Can He₃H⁶⁺ as a square hold together at any size?

Nuclei 1–4, of charges 2, 1, 2, 2, are fixed in order around a square of side a about the origin of the xy plane, with 1 on the x axis. An electron in ℝ³, at distances r₁, …, r₄ from them, has H = −½Δ − 2/r₁ − 1/r₂ − 2/r₃ − 2/r₄ in atomic units. Does its ground energy E(a), plus the nuclear repulsion, ever fall below He⁺'s −2? If the charges are multiplied by t, below which t* does some size fall under the scaled atom's −2t²?

Bounds are rounded outwards (lower ones down, upper ones up), with coefficients of −1/a² rounded up and sizes after "up to" rounded down. The gap comes from the printed bounds.

The point group C₂v makes the sites within {1,3} equivalent. The repulsion is u/a with u = 12/1 + 6/1.41, which with exact distances is between 16.2 and 16.3. So He₃H⁶⁺ can be bound only where B = a(−2 − E) exceeds u.

Large a. For any vector field F, ‖∇ψ + Fψ‖² ≥ 0 shows that E is above the least value of W = potential + ½div F − ½F². Take F radial, of size Z(1 − r²/(0.5a)²), within 0.5a of each nucleus Z, and zero elsewhere. There the other charges Z′, at distances xa, attract by at most Φ/a + Gr/a², with Φ = Σ Z′/x and G = Σ Z′/(x(x − 0.5)). So W ≥ −Z²/2 − Φ/a − Gr/a² + (Z²r²/2 − 2Zr)/(0.5a)². Minimizing over r leaves −Z²/2 − Φ/a − (2 + 0.25G/Z)²/(0.5a²). Outside, W is harmonic, and it jumps up on leaving a sphere, so it is no lower. With exact distances and Φ and G rounded up, E is above the least of these:
site 1: Φ = 3/1 + 2/1.41 ≈ 4.42 and G = 3/(1×0.5) + 2/(1.41×0.914) ≈ 7.55, giving −2 − 4.42/a − 17.4/a²;
site 2: Φ = 4/1 + 2/1.41 ≈ 5.42 and G = 4/(1×0.5) + 2/(1.41×0.914) ≈ 9.55, giving −0.5 − 5.42/a − 38.6/a²;
site 4: Φ = 4/1 + 1/1.41 ≈ 4.71 and G = 4/(1×0.5) + 1/(1.41×0.914) ≈ 8.78, giving −2 − 4.71/a − 19.2/a².

Small a. E rises with a (Lieb–Simon) from the united atom's −24.5, so B ≤ u up to a = 16.2/22.5 ≥ 0.72. Birman–Schwinger floors carry that on. They keep 2 shells of Sturmians a site, and overstate the attraction by giving all later shells the next one's strength, 1/3:
E(0.72) ≥ −9.5 covers a ≤ 16.2/7.5, so up to 2.1.
E(2.1) ≥ −6.76 covers a ≤ 16.2/4.76, so up to 3.4.
From 3.4 on, the large-a formula gives B ≤ 11.7 ≤ 16.2. So no size of this He₃H⁶⁺ is bound. With 1 shell the steps only get to 1.9. It takes 2 steps with 2 shells (20 ms) and 2 steps with 3 shells (30 ms).

Charges times t, at size a/t, have t² times the energy and t³ times the repulsion, so t* = sup B/u. (Below it the cluster beats one atom and bare nuclei, though it may still break up in other ways.) The floors below use 13 shells, or where starred Neumann bracketing with a sphere around each nucleus. Between rows E rises, and a²E lies above its chord, being a minimum of functions linear in a. That gives a ceiling on B throughout the stretch from the row before. The last column, from Gaussians, is uncertified.
a | E ≥ | B ≤ | B ≤, throughout | B ≈
0.25 | −16.10 | 3.53 | 4.03 | 3.52
0.5 | −11.44 | 4.72 | 4.72 | 4.72
0.75 | −8.949 | 5.22 | 5.22 | 5.21
1 | −7.407 | 5.41 | 5.41 | 5.40
1.25 | −6.361 | 5.46 | 5.47 | 5.45
1.5 | −5.610 | 5.42 | 5.46 | 5.40
2 | −4.620 | 5.24 | 5.43 | 5.22
2.5 | −4.024 | 5.06 | 5.25 | 5.01
3 | −3.652 | 4.96 | 5.07 | 4.86
4 | −3.250 | 5.00 | 5.13 | 4.74
5 | −3.046 | 5.23 | 5.27 | 4.72
6 | −2.928 | 5.57 | 5.58 | 4.71
7.5 | −2.835 | 6.27 | 6.27 | 4.71
10 | −2.648* | 6.48 | 6.75 | 4.71
Beyond 10, the large-a formula gives B ≤ 6.63. At a = 1.25 a Sturmian trial function has E ≤ −6.348, so B reaches 5.43. The ceiling 6.75 comes from 7.5 ≤ a ≤ 10, where B is really about 4.71, so most of the slack there is in the floors. So 5.43/16.3 ≤ t* ≤ 6.75/16.2, or t* is in [0.333, 0.417], a gap of 25% of the lower end.